O(3) quantum rotors on the two-leg ladder

Each site of the infinite two-leg ladder has a unit vector n with 3 components, whose squared angular momentum L² has levels l(l + 1). A site has 2 leg bonds and 1 rung bond.
H = ½ Σ L_i² − 5 Σ_leg n_i·n_j − (5/4) Σ_rung n_i·n_j.
Bound the ground-state energy per site, e.

Bounds are rounded outwards (lower ones down, upper ones up). Gaps come from the printed bounds.

Write the coupling as −(45/8)n·γn, where the matrix γ has 4/9 on leg bonds and 1/9 on rung bonds. Then −1 ≤ γ ≤ 1, and dropping L² gives e ≥ −45/8. Next give each bond the share |γ_ij| of its ends' kinetic energy. Its ground state is rotation invariant, and there it is |γ_ij| times the pendulum L² − (45/4) cos θ, with cos θ = n_i·n_j, which is tridiagonal on the zonal harmonics C_l, since cos θ C_l = ((l + 1)C_(l+1) + l C_(l−1))/(2l + 1). Its off-diagonal entries are negative, so putting any positive numbers in place of the C_l bounds it by the least ratio of a row's value to its C_l. Successive ratios C_l/C_(l−1) = 0.624, 0.402, 0.271, 0.192, 0.141, 0.121, 1, 1, … give at least −7.027. The shares add up to ½ per site, so e ≥ −3.514.

Completing a square gives L_i² ≥ div F_i − F_i² for any tangent field F_i. For a matrix B = b(γ), let F_i be the part of (Bn)_i tangent to the sphere, and s = n_i·(Bn)_i. Then L_i² ≥ 2(B_ii − s) + s² − (Bn)_i², and s² − 2s ≥ −1. What is left of H is a quadratic form in unit vectors, which its extreme eigenvalue bounds, so
e ≥ tr b − 1/2 − ½ max(b² + (45/4)γ),
with the trace taken per site and the maximum over −1 ≤ γ ≤ 1. Closed walks, with steps u = 4/9 and v = 1/9, give tr γ² = 2u² + v² = 11/27, tr γ⁴ = 6u⁴ + 12u²v² + v⁴ = 1729/6561 and tr γ⁶ = 20u⁶ + 90u⁴v² + 30u²v⁴ + v⁶ ≈ 0.198, while tr γ = tr γ³ = tr γ⁵ = 0.
b = 2.66 − 2.11γ has tr b = 2.66 and b² + (45/4)γ = 7.0756 + 0.0248γ + 4.4521γ² ≤ 11.553, so e ≥ −3.617.
b = 3.28 − 2.09γ − 0.83γ² has tr b ≈ 2.94185 and b² + (45/4)γ = 10.7584 − 2.4604γ − 1.0767γ² + 3.4694γ³ + 0.6889γ⁴ ≤ 11.38, so e ≥ −3.249.
b = 3.36 − 1.67γ − 0.86γ² − 0.58γ³ has tr b ≈ 3.00963 and b² + (45/4)γ = 11.2896 + 0.0276γ − 2.9903γ² − 1.0252γ³ + 2.6768γ⁴ + 0.9976γ⁵ + 0.3364γ⁶ ≤ 11.313, so e ≥ −3.147.
The spherical model's b = √(11.25 − (45/4)γ) has tr b ≥ 3.1050 by Gauss quadrature, so e ≥ −3.020, which is the spin-wave energy less 1/2.

From above, independent rotors with |ψ|² = exp(κ cos θ) have ⟨cos θ⟩ = m(κ) = coth κ − 1/κ and energy ¼κm − (45/8)m². At κ = 6.1, m = 0.836076 and e ≤ −2.656. The bound from a Jastrow state, |ψ|² = exp(−0.42 × potential energy), is only −1.427.

The table collects the lower bounds, by the degree of b. Gaps to −2.656 are relative to the best trial state's |e|, 2.656.
method | e ≥ | gap | seconds
single bonds | −3.514 | 32% | –
degree 1 | −3.617 | 36% | 0.006
degree 2 | −3.249 | 22% | 0.02
degree 3 | −3.147 | 18% | 0.01
degree 5 | −3.063 | 15% | 0.02
degree 8 | −3.036 | 14% | 0.07
square root | −3.020 | 14% | 0.2
So −3.020 ≤ e ≤ −2.656. Second-order perturbation theory gives −(25 + 1/2 × 25/16)/6 ≈ −4.297, below the proved floor. Spin waves give −45/8 + 3.105 ≈ −2.52, above a trial state.

With the coupling scaled, and the better lower bound's gap relative to the size of the upper bound:
factor | e ≥ (bonds) | e ≥ (square root) | e ≤ | state | gap
1/8 | −0.150 | −0.097 | −0.060 | Jastrow | 62%
1/4 | −0.494 | −0.354 | −0.199 | Jastrow | 78%
1/2 | −1.401 | −1.117 | −0.834 | product | 34%
2 | −8.16 | −7.36 | −6.88 | product | 7.0%
4 | −18.03 | −16.79 | −16.17 | product | 3.8%
16 | −80.81 | −78.08 | −76.96 | product | 1.5%